A waveguide of width 4 with three bulges

x | 0 | 6 | 8 | 10 | 16 | 17 | 19 | 21 | 23 | 27 | 29
ceiling | 4 | 5 | 6 | 1 | 3 | 4 | 1 | 4 | 1 | −1 | −1
floor | 0 | 0 | −2 | −4 | −4 | −4 | −5 | −4 | −5 | −4 | −5

Two hard walls run straight between these heights, and level beyond them. Bound the eigenvalues λₙ of −∇² below the continuum.

Bounds are rounded outwards (lower ones down, upper ones up), and all levels with the potential V are rounded down. Gaps and percentages come from the printed numbers.

The continuum's edge is π²/16 = 0.6168503. A cross-section of width w costs at least V = π²/w², so the lowest level of −f″ + Vf is a lower bound. Trial states f(x) times the local transverse ground state instead see W = V + (π²(a² + ab + b²)/3 + (a − b)²/4)/w², where a and b are the floor's and ceiling's slopes. So every level of −f″ + Wf is an upper bound (Born–Huang).

x | w | a, b | Ww²
0 to 6 | 4 to 5 | 0, 1/6 | 109π²/108 + 1/144 = 9.968
6 to 8 | 5 to 8 | −1, 1/2 | 5π²/4 + 9/16 = 12.90
8 to 10 | 8 to 5 | −1, −5/2 | 17π²/4 + 9/16 = 42.51
10 to 16 | 5 to 7 | 0, 1/3 | 28π²/27 + 1/36 = 10.26
16 to 17 | 7 to 8 | 0, 1 | 4π²/3 + 1/4 = 13.41
17 to 19 | 8 to 6 | −1/2, −3/2 | 25π²/12 + 1/4 = 20.81
19 to 21 | 6 to 8 | 1/2, 3/2 | 25π²/12 + 1/4 = 20.81
21 to 23 | 8 to 6 | −1/2, −3/2 | 25π²/12 + 1/4 = 20.81
23 to 27 | 6 to 3 | 1/4, −1/2 | 17π²/16 + 9/64 = 10.63
27 to 29 | 3 to 4 | −1/2, 0 | 13π²/12 + 1/16 = 10.75

At the energy edge − κ², the solution that decays on the left starts with f′/f = κ. By Sturm, a level lies lower exactly if f has a node or ends with f′/f < −κ. In unit steps, integrate with each step's least V at κ = 0.63, and with its largest W at κ = 0.49. The integration carries unrounded values.

to x | w there | least V | f′/f | largest W | f′/f
1 | 25/6 | 0.568 | 0.602 | 0.623 | 0.494
2 | 13/3 | 0.526 | 0.569 | 0.574 | 0.464
3 | 9/2 | 0.487 | 0.535 | 0.531 | 0.424
4 | 14/3 | 0.453 | 0.502 | 0.492 | 0.380
5 | 29/6 | 0.422 | 0.470 | 0.458 | 0.335
6 | 5 | 0.395 | 0.440 | 0.427 | 0.289
7 | 13/2 | 0.234 | 0.315 | 0.516 | 0.331
8 | 8 | 0.154 | 0.188 | 0.305 | 0.192
9 | 13/2 | 0.154 | 0.101 | 1.006 | 0.617
10 | 5 | 0.234 | 0.104 | 1.700 | 1.083
11 | 16/3 | 0.347 | 0.206 | 0.411 | 0.539
12 | 17/3 | 0.307 | 0.242 | 0.361 | 0.339
13 | 6 | 0.274 | 0.239 | 0.320 | 0.209
14 | 19/3 | 0.246 | 0.214 | 0.285 | 0.094
15 | 20/3 | 0.222 | 0.178 | 0.256 | −0.029
16 | 7 | 0.201 | 0.135 | 0.231 | −0.188
17 | 8 | 0.154 | 0.060 | 0.274 | −0.367
18 | 7 | 0.154 | −0.007 | 0.425 | −0.500
19 | 6 | 0.201 | −0.026 | 0.578 | −0.585
20 | 7 | 0.201 | −0.046 | 0.578 | −0.880
21 | 8 | 0.154 | −0.119 | 0.425 | −6.2
22 | 7 | 0.154 | −0.211 | 0.425 | node
23 | 6 | 0.201 | −0.292 | 0.578 | –
24 | 21/4 | 0.274 | −0.335 | 0.386 | –
25 | 9/2 | 0.358 | −0.299 | 0.525 | –
26 | 15/4 | 0.487 | −0.073 | 0.756 | –
27 | 3 | 0.702 | 0.367 | 1.181 | –
28 | 7/2 | 0.806 | 0.657 | 1.195 | –
29 | 4 | 0.617 | 0.638 | 0.878 | –

The first ends above −0.63 with no node, so no level is below 0.2199. The second has a node, so λ₁ ≤ 0.3768. These and finer steps give these levels, where with V only the first is a bound:

step | levels with V | with W
1 | 0.2221, 0.2953, 0.3717, 0.5091, 0.5958 | 0.3731, 0.5544, 0.5661
1/4 | 0.2396, 0.3200, 0.3917, 0.5316, 0.61192 | 0.3525, 0.5112, 0.5285
1/32 | 0.2451, 0.3280, 0.3985, 0.5384, 0.61529 | 0.3466, 0.4984, 0.5186

Cutting off a lead 1.5 widths down with a Robin wall of coefficient κ leaves a tail that costs at least its threshold minus κ². So λₙ is at least the smaller of that and the cut region's n-th level, which finite elements bound by Lehmann–Goerisch. The same functions, with tails that decay at the rate κ, give upper bounds. Binding is the edge minus the upper bound.

n | κ | lower | upper | binding/edge | gap/binding
1 | 0.571 | 0.290708 | 0.290715 | 52.9% | 0.0021%
2 | 0.4607 | 0.404466 | 0.404474 | 34.4% | 0.0038%
3 | 0.3496 | 0.494572 | 0.494579 | 19.8% | 0.0057%
4 | 0.2335 | 0.562291 | 0.562302 | 8.84% | 0.020%

Neumann cuts at x = 0 and 29 leave level 5 at or above 0.6720, so exactly four levels lie below the edge. Of the binding energies of the first four, in steps of 1/32, V gives 114%, 136%, 179% and 144%, and W gives 83%, 56%, 80% and nothing. The stepped V also has one spurious level.